Certified bond orders and spin correlations of a C₁₂H₁₂ hydrocarbon with one hexagon in the Hubbard model

The molecule is C₁₂H₁₂, with the SMILES C=CC(C=C)=C1C=CC=CC1=C. Its 12 carbons, numbered in that order, have one π orbital each, and the 12 bonds are 1–2–3–4–5, 6–7–…–12, 3–6 and 6–11. The Hamiltonian is H = −t Σ hᵢⱼ + U Σ nᵢ↑nᵢ↓, where hᵢⱼ = Σσ (c†ᵢσ cⱼσ + h.c.) hops along a bond. Here t = 1 and U = 6, so energies are in units of t.

Consider the lowest state of this finite lattice model with 12 π electrons and total spin S = Sᶻ = 0, or the equal mixture if there are several. We bound its expectation values of 11 local operators X, such as h₁₂, n₁₂↑n₁₂↓ and S₁·S₂. A bond's order is ⟨hᵢⱼ⟩/2.

Bounds are rounded outwards (lower ones down, upper ones up, after a tiny safety margin that can shift even round values). Ratios and percentages come from the printed numbers.

The Hückel levels are ±2.298, ±1.762, ±1.256, ±1 (twice) and ±0.197, so 12 free electrons close a shell below a gap of 0.394. Atom by atom, the frontier orbitals are (0.38, 0.07, −0.36, 0.07, 0.38, −0.22, 0.21, 0.26, −0.16, −0.29, 0.11, 0.53) at −0.197 and (0.38, −0.07, −0.36, −0.07, 0.38, 0.22, 0.21, −0.26, −0.16, 0.29, 0.11, −0.53) at 0.197. A Lanczos vector of spin 0 over 853,776 determinants shows that the lowest singlet has ⟨H⟩ ≤ −5.0380, against −3.8663 for the best determinant found, a correlation energy of 1.1717. So that singlet's ⟨X⟩ lies between the least and greatest values over all moments that obey its ceiling on ⟨H⟩, make ⟨A†B⟩ a positive semidefinite matrix, and have ⟨A†Z⟩ = 0 for Z = Σnᵢ − 12 and the total Sᶻ and S⁺. They are also invariant under spin rotations, particle–hole conjugation and the symmetry (1↔5, 2↔4). A and B run over 1, cᵢσ, nᵢ, nᵢ↑nᵢ↓, cᵢ↑cᵢ↓ and the spins Sᵢ and the families below, together with adjoints, spin-rotated images and i ↔ j.

level | added | moments | ⟨H⟩ ≥ | room under the ceiling | room/correlation energy | seconds for all X
1 | nᵢ↓cᵢ↑ on the 12 atoms | 296 | −6.2655 | 1.2275 | 105% | 2.6
2 | Sᶻᵢcⱼ↑ + S⁻ᵢcⱼ↓ on the 12 bonds; Sᶻᵢcₖ↑ + S⁻ᵢcₖ↓ on the 15 pairs i, k two bonds apart | 1106 | −5.3208 | 0.2828 | 24% | 28
3 | three-site density matrices, ρ ⪰ 0 on the 15 connected triples; c†ᵢσ cⱼσ′ and cᵢσ cⱼσ′ on the 12 bonds; S⁺ᵢcⱼ↓ on the 12 bonds | 1750 | −5.3018 | 0.2638 | 23% | 110
4 | stationarity conditions, ⟨[H, A†B]⟩ = 0, true of any eigenstate, for A and B of the form cᵢ↑ or nᵢ↓cᵢ↑ | 1802 | −5.2927 | 0.2547 | 22% | 140

Each end of each interval on ⟨X⟩ has its own verified certificate.

X | free electrons | level 1 | level 2 | level 3 | level 4 | symmetry-averaged trial state
h₁₂ | 1.732 | [−0.08, 1.77] | [0.46, 1.43] | [0.480, 1.414] | [0.664, 1.111] | 1.006
h₂₃ | 0.936 | [−0.16, 1.38] | [0.20, 1.09] | [0.205, 1.061] | [0.278, 0.858] | 0.588
h₃₆ | 1.174 | [−0.61, 1.77] | [0.09, 1.40] | [0.132, 1.378] | [0.200, 1.159] | 0.765
h₆₇ | 1.087 | [−0.58, 1.84] | [0.12, 1.40] | [0.151, 1.371] | [0.229, 1.130] | 0.677
h₆,₁₁ | 0.855 | [−0.60, 1.76] | [0.03, 1.29] | [0.064, 1.262] | [0.163, 1.070] | 0.606
h₁₂ − h₂₃ | 0.796 | [−1.16, 1.57] | [−0.42, 1.06] | [−0.398, 1.043] | [−0.127, 0.829] | 0.418
n₁₁↑n₁₁↓ | 0.250 | [0.00, 0.32] | [0.023, 0.158] | [0.025, 0.155] | [0.056, 0.126] | 0.077
n₁₂↑n₁₂↓ | 0.250 | [−0.01, 0.26] | [0.000, 0.111] | [0.001, 0.108] | [0.009, 0.077] | 0.036
S₁·S₂ | −0.281 | [−0.75, 0.75] | [−0.70, −0.25] | [−0.697, −0.283] | [−0.670, −0.298] | −0.581
S₆·S₁₁ | −0.069 | [−0.75, 0.75] | [−0.56, 0.15] | [−0.544, 0.134] | [−0.524, 0.128] | −0.216
S₆·S₁₂ | 0.000 | [−0.75, 0.75] | [−0.48, 0.23] | [−0.403, 0.226] | [−0.391, 0.213] | 0.160

Level 2 proves that the interaction lowers ⟨n₁₂↑n₁₂↓⟩ and that the interaction lowers ⟨n₁₁↑n₁₁↓⟩. Level 3 proves that the interaction lowers ⟨S₁·S₂⟩. No level proves that bond 1–2 has a higher order than 2–3 or that the spins on atoms 6 and 12 are ferromagnetically correlated, as in the trial state. Subtracting level 4's intervals of h₁₂ and h₂₃ would give [−0.194, 0.833], 1.07 times as wide as bounding the difference itself. Stationarity narrows the intervals by 4% for S₆·S₁₁ up to 52% for h₁₂.

A worse trial state raises the ceiling. At level 3 the interval for h₂₃ then grows like this:

ceiling raised by | room | interval | width/√room
0 | 0.2638 | [0.205, 1.061] | 1.7
0.3 | 0.5638 | [0.012, 1.200] | 1.6
0.8 | 1.0638 | [−0.198, 1.321] | 1.5
4 | 4.2638 | [−1.017, 1.415] | 1.2

From the first row to the third, the width goes as the room to the power 0.41.